28 spin-polarized electrons in a two-dimensional parabolic dot

N = 28 spin-polarized electrons have H = Σ½(pᵢ² + rᵢ²) + ΣV(rᵢⱼ) on ℝ², in oscillator units, with V = 2/r for each of 378 pair distances r. The ratio of the oscillator length to the effective Bohr radius is thus 2. E is the ground-state energy.

Bounds are rounded outwards (lower ones down, upper ones up), and the constants in the tangent and Onsager bounds in the safe direction. Gaps come from the printed numbers.

Filling shells gives 1 × 1 + 2 × 2 + 3 × 3 + 4 × 4 + 5 × 5 + 6 × 6 + 7 × 7 = 140 for V = 0, of which 139 is internal. Keeping fractions x of the internal kinetic energy and y of the trap leaves 139√(xy).

Tangent: convexity in r² gives 1/r ≥ 3/(2 × 4.3) − r²/(2 × 4.3³). Over 378 pairs that uses 28 × 2/4.3³ ≤ 0.70435 of the trap, so E ≥ 1 + 139√0.29565 + 1134/4.3, at least 340.30.

Pairs: give them 0.05 of the kinetic energy and 0.72 of the trap, as 0.1p²/28 + 0.72r²/56 + 2/r each. Its levels are certified to be at least 0.7147 in odd states. So E ≥ 1 + 139√(0.95 × 0.28) + 378 × 0.7147 ≥ 342.84. Giving them everything, as Hall and Post do, yields 322.56.

Onsager: centre a countercharge 28 on the centre of mass, ρ = 0, with surface density ∝ √(5.65² − ρ²). In the plane its potential is at least 21π(1 − ρ²/63.845)/5.65, and its self-energy is 235.2π/5.65. Spreading each electron on a sphere of radius 5.65/√84 costs at most √84/5.65. As field energy is positive, ΣV + 0.73157 × ½Σρᵢ² ≥ 2 × (196.168 − 45.421) up to rounding, so E ≥ 1 + 139√0.26843 + 301.494, at least 374.51.

From above, take the closed-shell determinant at internal frequency Ω. By relative quanta q, with 1/r in units of √(πΩ/2):
q | pairs | ⟨1/r⟩ | product
1 | 24311/256 | 1/2 | 47.482
3 | 27139/256 | 3/8 | 39.754
5 | 10983/128 | 5/16 | 26.814
7 | 7119/128 | 35/128 | 15.208
9 | 7035/256 | 63/256 | 6.763
11 | 2079/256 | 231/1024 | 1.832
The sum is 137.853, so the energy is 1 + 69.5(Ω + 1/Ω) + 345.546√Ω, and Ω = 0.46 gives E ≤ 418.42.

Relative to the shift 418.42 − 140, the gaps are 28% for the tangent, 27% for pairs and 16% for Onsager, so 374.51 ≤ E ≤ 418.42.

For other N:
N | free | tangent point | tangent bound | radius | Onsager | Ω | upper
14 | 50 | 3.55 | 107.87 | 4.7 | 109.88 | 0.53 | 128.13
27 | 133 | 4.3 | 320.64 | 5.55 | 351.57 | 0.47 | 393.64
29 | 148 | 4.35 | 360.89 | 5.7 | 398.51 | 0.46 | 444.51
56 | 396 | 5.3 | 1069.28 | 6.9 | 1250.84 | 0.41 | 1354.44